Barta's bound for the XY model on a polyhedron of 16 triangles and 8 quadrilaterals

For 18 spins 1/2, H = Σ (−SᵢˣSⱼˣ − SᵢʸSⱼʸ) over 40 bonds: the path 1–2–…–18, 1–3, 1–4, 2–5, 2–9, 3–10, 3–11, 3–12, 4–14, 5–9, 5–14, 5–15, 6–9, 6–17, 7–17, 8–13, 8–17, 9–13, 10–13, 12–14, 13–18, 14–18, 15–17, 16–18. Bound the lowest energy E with total Sᶻ = 0, and the step from E to the lowest energy with Sᶻ = 1.

Bounds are rounded outwards (lower ones down, upper ones up) unless marked “about”, and the stars' minima are rounded down. Errors and the step's range come from the printed bounds.

Every exchange element is −1/2, though the graph has odd loops, so E ≥ min Hψ/ψ for any ψ > 0 on the 48,620 configurations with 9 spins down. If a counts antiparallel bonds, ψ = 1 has Hψ/ψ = −0.5a. As a is at most 31 and averages 40×2×9×9/(18×17) = 360/17, −15.5 ≤ E ≤ −10.588.

Take ψ = tᵃ with t = 1.09. Exchanging an antiparallel bond's spins adds −½t^(the change in a) to the diagonal energy. The worst configuration at 11 of the 21 values of a:
a | configurations | down spins of the worst | Hψ/ψ
31 | 8 | {1,3,5,7,9,11,13,14,17} | −½(t⁻¹ + 4t⁻² + 6t⁻³ + 18t⁻⁴ + 2t⁻⁶) ≥ −11.431
29 | 40 | {1,3,5,6,8,11,13,14,16} | −½(2 + 5t⁻¹ + 12t⁻² + 4t⁻³ + 6t⁻⁴) ≥ −12.014
27 | 608 | {1,5,7,8,9,10,12,14,16} | −½(t² + t + 5 + 6t⁻¹ + 8t⁻² + 3t⁻³ + 3t⁻⁴) ≥ −11.979
25 | 3000 | {1,5,6,8,9,11,12,14,16} | −½(3t² + 3t + 8 + 4t⁻¹ + 4t⁻² + 3t⁻³) ≥ −12.094
23 | 6280 | {1,4,5,6,8,9,11,13,16} | −½(8t² + 3t + 4 + 6t⁻¹ + t⁻² + t⁻³) ≥ −11.947
21 | 6368 | {1,4,5,7,8,11,13,14,15} | −½(2t⁴ + t³ + 7t² + 4t + 3 + 2t⁻¹ + t⁻² + t⁻³) ≥ −11.622
19 | 4632 | {1,5,6,9,10,12,13,14,15} | −½(6t⁴ + 2t³ + 6t² + 2t + t⁻¹ + 2t⁻³) ≥ −11.415
17 | 2152 | {1,4,5,8,9,10,13,14,15} | −½(9t⁴ + 3t³ + 3t² + t + t⁻¹) ≥ −11.081
15 | 752 | {4…9,12,13,14} | −½(12t⁴ + 3t³) ≥ −10.413
13 | 184 | {1,2,3,5,6,7,9,10,11} | −½(4t⁶ + 3t⁴ + 2t³ + t² + 2t + 1) ≥ −8.951
10 | 16 | {1…6,9,10,11} | −½(8t⁶ + 2t³) ≥ −8.004
The other values of a give at least −12.087, so E ≥ −12.094. Raising t worsens the row a = 23, and lowering it a = 25. Numerically, those values of a hold 17% and 14% of the true state's weight.

For comparison, a star of d bonds with Sᶻ = m has its lowest level at −Δ/4 − ½√((d+1)²/4 + (Δ² − 1)m²) if |m| ≤ (d − 1)/2, where Δ = 0 is the zz coupling. Its polarized states, at Δd/4, lie higher. H is half the sum of the stars of 3, 4 and 6 bonds around every site, with the minima −4/4, −½√(2.5² − 1×0.5²) and −½√(3.5² − 1×0.5²), so E ≥ ½(−4×1 − 8×1.225 − 6×1.733) = −12.099.

The eigenvector certifies −11.15287 ≤ E ≤ −11.15286. Barta's and Rayleigh's bounds, each optimized, with parameters counted after symmetry and errors relative to that upper end:
  tᵃ (1 parameter, 0.1 s): −12.081 (8.3%) and −11.066 (0.78%)
  a factor per bond (6 parameters, 0.2 s): −11.864 (6.4%) and −11.101 (0.46%)
  + pairs at distance 2 (20 parameters, 0.6 s): −11.354 (1.8%) and −11.1507 (0.019%)
  + all pairs (24 parameters, 0.4 s): −11.313 (1.4%) and −11.1518 (0.0095%)
Rayleigh's best t is about 1.133, and at its unrounded value Barta's bound is about −12.5.

With 8 spins down, such functions give [−11.187, −11.0157]. So by them alone the step lies between −11.187 + 11.1518 = −0.0352 and −11.0157 + 11.313 = 0.2973, which doesn't even show its sign. That sector's eigenvector certifies [−11.01680, −11.01679], and the two eigenvectors narrow the difference to [0.13606, 0.13608].